Ground-state bootstrap of a double well coupled to three harmonic modes

On the whole of ℝ⁴, with ħ = 1, H = ½(p_x² + p_y² + p_z² + p_w²) + V and
  V = 0.5(x² − 3)² + 2y² + 0.5x²y² + (z − y)² + 3w² + 0.5x²w².
Bound the ground energy E₀ on both sides.

Bounds, including derived ones, are rounded outwards (lower ones down, upper ones up). Widths, growth factors and percentages come from the printed numbers.

Expanded, V = 0.5x⁴ + 0.5x²y² + 0.5x²w² − 3x² + 3y² − 2yz + z² + 3w² + 4.5. The ground state is invariant under w → −w, x → −x and (y, z) → (−y, −z). The partial derivatives of V are
  V_x = 2x³ + xy² + xw² − 6x
  V_y = x²y + 6y − 2z
  V_z = −2y + 2z
  V_w = x²w + 6w
Stationarity, ⟨[H, O]⟩ = 0, gives
  O = xp_x: ⟨p_x²⟩ = 2⟨x⁴⟩ + ⟨x²y²⟩ + ⟨x²w²⟩ − 6⟨x²⟩
  O = yp_y: ⟨p_y²⟩ = ⟨x²y²⟩ + 6⟨y²⟩ − 2⟨yz⟩
  O = zp_z: ⟨p_z²⟩ = −2⟨yz⟩ + 2⟨z²⟩
  O = wp_w: ⟨p_w²⟩ = ⟨x²w²⟩ + 6⟨w²⟩
  O = yp_z − zp_y: −⟨x²yz⟩ − 2⟨y²⟩ − 4⟨yz⟩ + 2⟨z²⟩ = 0
So E₀ = ⟨ε⟩, with ε = 1.5x⁴ + 1.5x²y² + 1.5x²w² − 6x² + 6y² − 4yz + 2z² + 6w² + 4.5.

Every state has ⟨O†O⟩ ≥ 0, and the ground state also has ⟨O†[H, O]⟩ ≥ 0, as O cannot lower its energy. For O = ∂_x + W, with a polynomial W, these are ⟨P⟩ ≥ 0 and ⟨N⟩ ≥ 0, where
  P = xV_x + W² − W_x, N = ½V_xx − 2WV_x + 0.5|∇W|², and likewise in the other variables.

From below:
  O = ∂_x + 0.2x: P₁ = 2x⁴ + x²y² + x²w² − 5.96x² − 0.2
  O = ∂_y + 2.3y − 0.5z: P₂ = x²y² + 11.29y² − 4.3yz + 0.25z² − 2.3
  O = ∂_z − 0.5y + 1.2z: P₃ = 0.25y² − 3.2yz + 3.44z² − 1.2
  O = ∂_w + 2.3w: P₄ = x²w² + 11.29w² − 2.3
  ε − 0.5P₁ − 0.5P₂ − 0.5P₃ − 0.5P₄ = 0.5x⁴ + 0.5x²y² + 0.5x²w² − 3.02x² + 0.23y² − 0.25yz + 0.155z² + 0.355w² + 7.5
This equals 2.9 + 0.5x²y² + 0.355w² + 0.5x²w² + Σ vᵀGv, where the positive pivots of G's Gaussian elimination show that it is a sum of squares:
  v = (x², 1), G = [0.5, −1.51; −1.51, 4.6], pivots ≈ 0.50, 0.040
  v = (z, y), G = [0.155, −0.125; −0.125, 0.23], pivots ≈ 0.16, 0.13
Hence E₀ ≥ 2.9.

From above:
  O = ∂_x + 0.9x: N₅ = −3.6x⁴ − 1.8x²y² − 1.8x²w² + 13.8x² + 0.5y² + 0.5w² − 2.595
  O = ∂_y + 2.7y: N₆ = −5.4x²y² + 0.5x² − 32.4y² + 10.8yz + 6.645
  O = ∂_z + 1.4z: N₇ = 5.6yz − 5.6z² + 1.98
  O = ∂_w + 2.7w: N₈ = −5.4x²w² + 0.5x² − 32.4w² + 6.645
  −ε − 0.42N₅ − 0.197N₆ − 0.369N₇ − 0.193N₈ = 0.012x⁴ + 0.3198x²y² + 0.2982x²w² + 0.009x² + 0.1728y² − 0.194yz + 0.0664z² + 0.0432w² − 6.73227
This equals −6.8 + 0.3198x²y² + 0.0432w² + 0.2982x²w² + Σ vᵀGv:
  v = (x², 1), G = [0.012, 0.0045; 0.0045, 0.06773], pivots ≈ 0.012, 0.066
  v = (z, y), G = [0.0664, −0.097; −0.097, 0.1728], pivots ≈ 0.066, 0.031
Hence E₀ ≤ 6.8.

Give weight 1 to x, y and w and weight 2 to z and each momentum. Both conditions, for all O up to a total weight, and stationarity, for products of two such O, form a semidefinite program in the moments. Its least and greatest ⟨H⟩ bound E₀, and its duals are checked exactly. The width between the bounds is relative to the zero-point energy, E₀ − min V ≈ 5.19.

constraints | free moments | lower | upper | width | seconds
⟨V⟩ with position moments only | 11 | 0 | none | — | 0.07
weight 2, without ⟨O†[H, O]⟩ ≥ 0 | 11 | 3.11 | none | — | 0.1
weight 2 (15 operators) | 11 | 3.11 | 6.55 | 0.66 | 0.2
weight 3 (40 operators) | 37 | 5.00 | 6.43 | 0.28 | 0.4
weight 4 (100 operators) | 87 | 5.1814 | 5.278 | 0.019 | 3
weight 5 (216 operators) | 212 | 5.18731 | 5.205 | 0.0034 | 57

Trial states give E₀ ≤ 5.256 (Hartree product) and E₀ ≤ 5.18789 (26 oscillator states a variable). The bootstrap's upper bound passes the first at weight 5.

With constraints left out at weight 4, each bound's distance from the opposite end of the best interval, [5.18731, 5.18789], grows by the factor in brackets:

restriction | lower | upper
momenta appear in no product | 4.58 (×94) | 6.46 (×14)
no O above weight 2 mixes variables | 5.133 (×8.5) | 5.76 (×6.3)
⟨O†O⟩ only without momenta | 4.61 (×89) | 5.74 (×6.1)
no O of weight 4 acts on y | 5.167 (×3.2) | 5.48 (×3.2)
no O of weight 4 acts on z | 5.1789 (×1.4) | 5.41 (×2.5)

The same constraints bound other means. The further columns are uncertified.

mean of | certified at weight 4 | a loose optimum at weight 2, without ⟨O†[H, O]⟩ ≥ 0 | Hartree product state
x² | [2.27, 2.49] | 3.01 | 2.44
y² | [0.1861, 0.1897] | 0.23 | 0.17
z² | [0.3996, 0.4014] | 0.42 | 0.35
w² | [0.1724, 0.1751] | 0.20 | 0.17
x²y² | [0.413, 0.450] | 0 within 10⁻⁴ | 0.42
z²w² | [0.0689, 0.0704] | not fixed | 0.061
y²w² | [0.0322, 0.0334] | not fixed | 0.030
x⁴ | [6.99, 7.76] | 9.08 | 7.56
p_x² | [1.12, 1.46] | 0.083 | 1.34

The covariance of x² and y² is in [−0.060, 0.028], which leaves its sign open. The variance of x is at least 2.27, so the dipole sum rule makes its polarizability at least 4 × 2.27² ≥ 20.611. A Gaussian with variances 0.16, 0.17, 0.35 and 0.17, centred at (1.5, 0, 0, 0), gives E₀ ≤ 5.309, above the best upper bound by 2.3% of the zero-point energy.